Forces and potentials from energy bounds for ¹Σg⁺, ³Σu⁺ and ¹Σu⁺ in Li₂H₂⁶⁺ (line, R = 2 bohr)

Two electrons move in the continuum around fixed nuclei: Li(1), H(1), H(2) and Li(2) lie on a line in that order, with spacing R, where R = 2. In atomic units Ĥ = h₁ + h₂ + 1/r₁₂, with h = −∇²/2 − 3/r_Li(1) − 1/r_H(1) − 1/r_H(2) − 3/r_Li(2). Energies omit the nuclear repulsion, 1/2 + 2·3/2 + 2·3/4 + 9/6 = 6.5. The point group is D∞h, of whose rotations about the z axis only multiples of 45° are used to sort the states. In each of the sectors ¹Σg⁺ (totally symmetric), ³Σu⁺ (transforming like z) and ¹Σu⁺, the levels are E₀ ≤ E₁ ≤ …, with each multiplet counted once. What does an enclosure of E₀ prove about the exact state?

Bounds are rounded outwards (lower ones and ρ down, upper ones up), and the factor 2λ + 2c − s is rounded up. Relative widths come from the printed numbers.

Certified lower bounds on the levels of h include −5.761 (1σg), −5.761 (1σu), −3.229 (2σg) and −2.948 (2σu). Their sums bound the levels of Ĥ, as the repulsion is positive. Bazley's projection, 1/r₁₂ ≥ (Q r₁₂ Q)⁻¹ with Q spanned by the pairs of 23 orbitals, restores part of it:

sector | some low configurations without repulsion | Bazley's E₀ ≥ | Bazley's E₁ ≥
¹Σg⁺ | (1σg)² −11.522, (1σu)² −11.522, 1σg 2σg −8.990 | −11.355 | −9.973
³Σu⁺ | 1σg 1σu −11.522, 1σu 2σg −8.990, 1σg 2σu −8.709 | −11.355 | −8.678
¹Σu⁺ | 1σg 1σu −11.522, 1σu 2σg −8.990, 1σg 2σu −8.709 | −9.973 | −8.675

A normalized ψ of K correlated Gaussians has λ = ⟨Ĥ⟩ and r = (Ĥ − λ)ψ. Even with half its kinetic energy, h is certified to stay above −13.9. So with T the electrons' kinetic energy and any s > 0, Ĥ + c ≥ (T + s)/2 for c = 27.8 + s/2. Given ρ ≤ E₁ and μ ≥ ⟨r|(Ĥ + c)⁻¹|r⟩, the weighted Temple inequality bounds λ − E₀ by ε = μ(ρ + c)/(ρ − λ). Where Bazley's bound on E₀ is closer, ε is the distance to that. The part χ of ψ orthogonal to the exact state lies above ρ and has ⟨χ|Ĥ − E₀|χ⟩ ≤ ε, so ‖χ‖² ≤ b = ε/(ρ − λ) and ⟨χ|T|χ⟩ ≤ τ = 2ε + (2λ + 2c − s)b. By hydrogen's inequality ⟨χ|1/r|χ⟩ ≤ ‖χ‖‖∇χ‖, its 1/r₁₂ is at most √(bτ), and its Σ1/r over both electrons twice that. For an operator A ≥ 0, √⟨A⟩ obeys the triangle inequality, so the exact mean lies between the two values (√⟨ψ|A|ψ⟩ ± √⟨χ|A|χ⟩)², once the larger is divided by 1 − b. Each step is rounded outwards, with μ covering the rounding of λ, and each ± has one more unit in its last digit for the rounding of the root before it.

¹Σg⁺ has ρ = −9.973, s = 10 and c = 32.8. Some smaller bases give:

K | λ | μ | ε | b | τ | √(T in ψ) ± √τ | exact T
16 | −11.3416 | 0.000748 | 0.0125 | 0.00914 | 0.326 | 2.995 ± 0.572 | [5.8, 12.9]
32 | −11.341959 | 5.09×10⁻⁵ | 0.000849 | 0.000621 | 0.0222 | 2.995 ± 0.150 | [8.0, 9.9]
64 | −11.3419786 | 2.33×10⁻⁶ | 0.0000389 | 2.85×10⁻⁵ | 0.00102 | 2.9952 ± 0.0321 | [8.77, 9.17]

At K = 128 (14 s), λ = −11.34197950 and μ = 2.47×10⁻⁷. Rounding up, ε = 0.00000412, b = 0.00000412/1.36897950 = 3.01×10⁻⁶, τ = 2·0.00000412 + 32.92·3.01×10⁻⁶ = 0.000108 and √(bτ) = 1.81×10⁻⁵.

A | mean in ψ | its root ± √(bound in χ) | exact mean | relative width
T | 8.97131 | 2.9952 ± 0.0105 | [8.90, 9.04] | 1.6%
1/r₁₂ | 0.167944 | 0.40981 ± 0.00427 | [0.1644, 0.1715] | 4.2%
Σ1/r_Li(1) | 3.160921 | 1.77790 ± 0.00603 | [3.139, 3.183] | 1.4%
Σ1/r_H(1) | 0.757851 | 0.87055 ± 0.00603 | [0.747, 0.769] | 2.9%

³Σu⁺ has ρ = −8.678, s = 10 and c = 32.8. Some smaller bases give:

K | λ | μ | ε | b | τ | √(T in ψ) ± √τ | exact T
16 | −11.34164 | 0.000746 | 0.00676 | 0.00254 | 0.0972 | 2.995 ± 0.313 | [7.1, 11.0]
32 | −11.341960 | 4.43×10⁻⁵ | 0.000402 | 0.000151 | 0.00578 | 2.9952 ± 0.0762 | [8.52, 9.44]
64 | −11.3419786 | 2.51×10⁻⁶ | 0.0000228 | 8.56×10⁻⁶ | 0.000328 | 2.9952 ± 0.0183 | [8.86, 9.09]

At K = 128 (14 s), λ = −11.34197946 and μ = 3.52×10⁻⁷. Rounding up, ε = 0.00000319, b = 0.00000319/2.66397946 = 1.20×10⁻⁶, τ = 2·0.00000319 + 32.92·1.20×10⁻⁶ = 4.59×10⁻⁵ and √(bτ) = 7.43×10⁻⁶.

A | mean in ψ | its root ± √(bound in χ) | exact mean | relative width
T | 8.971305 | 2.99521 ± 0.00679 | [8.930, 9.013] | 0.93%
1/r₁₂ | 0.167944 | 0.40981 ± 0.00274 | [0.1657, 0.1702] | 2.7%
Σ1/r_Li(1) | 3.160921 | 1.77790 ± 0.00387 | [3.147, 3.175] | 0.89%
Σ1/r_H(1) | 0.757851 | 0.87055 ± 0.00387 | [0.751, 0.765] | 1.8%

¹Σu⁺ has ρ = −8.675, s = 10 and c = 32.8. Some smaller bases give:

K | λ | μ | ε | b | τ | √(T in ψ) ± √τ | exact T
16 | −9.7978 | 0.00323 | 0.0695 | 0.0619 | 2.37 | 2.69 ± 1.55 | [1, 20]
32 | −9.79921 | 0.000362 | 0.00777 | 0.00692 | 0.265 | 2.686 ± 0.516 | [4.7, 10.4]
64 | −9.799356 | 2.99×10⁻⁵ | 0.000642 | 0.000571 | 0.0219 | 2.686 ± 0.149 | [6.4, 8.1]

At K = 128 (14 s), λ = −9.7993670 and μ = 2.04×10⁻⁶. Rounding up, ε = 0.0000438, b = 0.0000438/1.1243670 = 3.90×10⁻⁵, τ = 2·0.0000438 + 36.01·3.90×10⁻⁵ = 0.00150 and √(bτ) = 0.000242.

A | mean in ψ | its root ± √(bound in χ) | exact mean | relative width
T | 7.21361 | 2.6858 ± 0.0389 | [7.00, 7.43] | 6.0%
1/r₁₂ | 1.55194 | 1.2458 ± 0.0157 | [1.513, 1.592] | 5.1%
Σ1/r_Li(1) | 2.83796 | 1.6846 ± 0.0221 | [2.76, 2.92] | 5.6%
Σ1/r_H(1) | 0.76858 | 0.8767 ± 0.0221 | [0.730, 0.808] | 10%

The total energy E is E₀ ∈ [λ − ε, λ] plus the centres' own 6.5. The virial theorem gives the force on a uniform stretch, −R dE/dR = E + ⟨T⟩:

state | E | E + ⟨T⟩ | dE/dR | the frame tends to
¹Σg⁺ | [−4.8420, −4.8419] | [4.0580, 4.1981] | [−2.100, −2.029] | expand
³Σu⁺ | [−4.8420, −4.8419] | [4.0880, 4.1711] | [−2.086, −2.044] | expand
¹Σu⁺ | [−3.2995, −3.2993] | [3.7005, 4.1307] | [−2.07, −1.85] | expand

The exact means are ordered (with overlapping ones in braces) as follows.
T: ¹Σu⁺ < {¹Σg⁺, ³Σu⁺}
1/r₁₂: {¹Σg⁺, ³Σu⁺} < ¹Σu⁺
Σ1/r_Li(1): ¹Σu⁺ < {¹Σg⁺, ³Σu⁺}
Σ1/r_H(1): {¹Σu⁺, ¹Σg⁺, ³Σu⁺}